The third electron miniband of a GaAs/AlGaAs superlattice with nine layers in 39.5 nm

At zero in-plane momentum, an electron's envelope u(z) has H = −(d/dz) p (d/dz) + V, with p = (38.1/m) meV nm² for a relative mass m. These model layers repeat without end:

layer | material | d (nm) | V (meV) | m
1 | Al0.3Ga0.7As | 2.5 | 250 | 0.092
2 | GaAs | 10 | 0 | 0.067
3 | Al0.1Ga0.9As | 2 | 85 | 0.075
4 | Al0.3Ga0.7As | 3 | 250 | 0.092
5 | GaAs | 7 | 0 | 0.067
6 | Al0.1Ga0.9As | 1.5 | 85 | 0.075
7 | Al0.3Ga0.7As | 1.5 | 250 | 0.092
8 | GaAs | 10 | 0 | 0.067
9 | Al0.1Ga0.9As | 2 | 85 | 0.075

Enclose miniband 3 for all Bloch vectors, in meV.

All bounds are rounded outwards (lower ones down, upper ones up). Widths, gaps and percentages come from the printed bounds.

A free (Neumann) cut lets u jump, so it can only lower the levels. A hard (Dirichlet) one forces u = 0, and can only raise them. Neither leaves any dependence on the Bloch vector. Cutting all nine interfaces leaves boxes with levels V + p(jπ/d)², from j = 0 if free and j = 1 if hard. Here p ≈ 414.13, 568.7, 508, 414.13, 568.7, 508, 414.13, 568.7, 508 and pπ²/d² ≈ 654, 56.1, 1253, 454, 115, 2228, 1817, 56.1, 1253. Rounded outwards, the free levels start 0, 0, 0, 56 and the hard ones 57, 57, 115, 225.

Cutting through the middles of layers 1, 4 and 7 leaves three wells.

between layers | lowest free levels ≥ | lowest hard levels ≤
1 and 4 | 24.86, 96.42 | 29.57, 116.56
4 and 7 | 37.97, 143.91 | 50.96, 203.45
7 and 1 | 22.23, 90.52 | 31.53, 124.34

Sorted, these put miniband 3 in [37.97, 50.96] and miniband 4 above 90.52, which proves a gap between them.

Each level is certified by a count. A layer's solution with end values u and w gives ⟨H − E⟩ = a(u² + w²) − 2buw, where q = √(|E − V|/p), a = pq cot qd and b = pq/sin qd (hyperbolic if E < V). Adding these forms gives an exact Schur complement, a cyclic matrix in which neighbouring interfaces couple by −b (the last by +b if u is antiperiodic). So the levels below E number Σ ⌊qd/π⌋, over layers with E > V, plus that matrix's negative pivots (Wittrick–Williams).

By Floquet theory the bottom of miniband 3 is the third periodic level. At E = 44.39, with p and q unrounded in the later columns:

layer | E − V | q | qd | a | b
1 | −205.61 | 0.7046 | 1.762 | 309.548 | 103.300
2 | 44.39 | 0.2794 | 2.794 | −438.448 | 466.347
3 | −40.61 | 0.2827 | 0.565 | 280.513 | 240.952
4 | −205.61 | 0.7046 | 2.114 | 300.442 | 71.527
5 | 44.39 | 0.2794 | 1.956 | −64.375 | 171.426
6 | −40.61 | 0.2827 | 0.424 | 358.732 | 328.723
7 | −205.61 | 0.7046 | 1.057 | 371.969 | 230.676
8 | 44.39 | 0.2794 | 2.794 | −438.448 | 466.347
9 | −40.61 | 0.2827 | 0.565 | 280.513 | 240.952

From the interface before layer 1, the diagonal is 590.061, −128.900, −157.935, 580.955, 236.067, 294.357, 730.701, −66.479, −157.935 and the corner entry −240.952. These rounded entries have pivots 590, −147, 1322, 537, 227, 165, 74.4, −782, 0.90, of the same signs as the exact ones, so the count is 0 + 2 = 2 and the bottom is above 44.39.

The top of miniband 3 is the third antiperiodic level. At E = 44.57:

layer | E − V | q | qd | a | b
1 | −205.43 | 0.7043 | 1.761 | 309.441 | 103.339
2 | 44.57 | 0.2800 | 2.800 | −447.221 | 474.712
3 | −40.43 | 0.2821 | 0.564 | 280.398 | 241.008
4 | −205.43 | 0.7043 | 2.113 | 300.327 | 71.563
5 | 44.57 | 0.2800 | 1.960 | −65.240 | 172.050
6 | −40.43 | 0.2821 | 0.423 | 358.644 | 328.766
7 | −205.43 | 0.7043 | 1.056 | 371.890 | 230.711
8 | 44.57 | 0.2800 | 2.800 | −447.221 | 474.712
9 | −40.43 | 0.2821 | 0.564 | 280.398 | 241.008

From the interface before layer 1, the diagonal is 589.839, −137.780, −166.823, 580.725, 235.087, 293.404, 730.534, −75.331, −166.823 and the corner entry 241.008. These rounded entries have pivots 590, −156, 1279, 535, 226, 162, 63.9, −908, −0.88, of the same signs as the exact ones, so the count is 0 + 3 = 3 and the top is below 44.57.

Bisecting on the same count gives the levels for each choice of cut:

cut at | bottom ≥ | top ≤ | excess over the last row's width | time
every interface | 0 | 115 | 6.7×10⁴% | –
every barrier | 37.97 | 50.96 | 7452% | 0.6 s
middle of layer 1 only | 44.372 | 44.583 | 23% | 0.1 s on average
middle of layer 2 only | 30.8 | 94.1 | 3.7×10⁴% | –
middle of layer 3 only | 44.260 | 44.621 | 110% | –
middle of layer 4 only | 41.81 | 47.15 | 3005% | –
middle of layer 5 only | 40.3 | 97.9 | 3.3×10⁴% | –
middle of layer 6 only | 28.2 | 60.7 | 1.9×10⁴% | –
middle of layer 7 only | 40.45 | 47.73 | 4133% | –
middle of layer 8 only | 28.1 | 91.7 | 3.7×10⁴% | –
middle of layer 9 only | 43.71 | 45.59 | 993% | –
no cut | 44.394 | 44.566 | – | 0.1 s

The free cut in layer 7 loses about 3.9 at the bottom. Adding γu² just after it and subtracting γu² just before it changes nothing in the uncut crystal, but makes the bound 43.202 at γ = −160, 44.389 at γ = −320 and 35.246 at γ = −640 meV nm. These γ are chosen from the uncut crystal's edge state, as about half, once and twice its p(du/dz)/u ≈ −318 there.

With no cut, the bottom is also at most 44.395 and the top at least 44.565, so the width lies in [0.170, 0.172]. Miniband 2 ends in [27.983, 27.984], so the gap below lies in [16.410, 16.412]. Miniband 4 starts in [99.127, 99.128], so the gap above lies in [54.561, 54.563].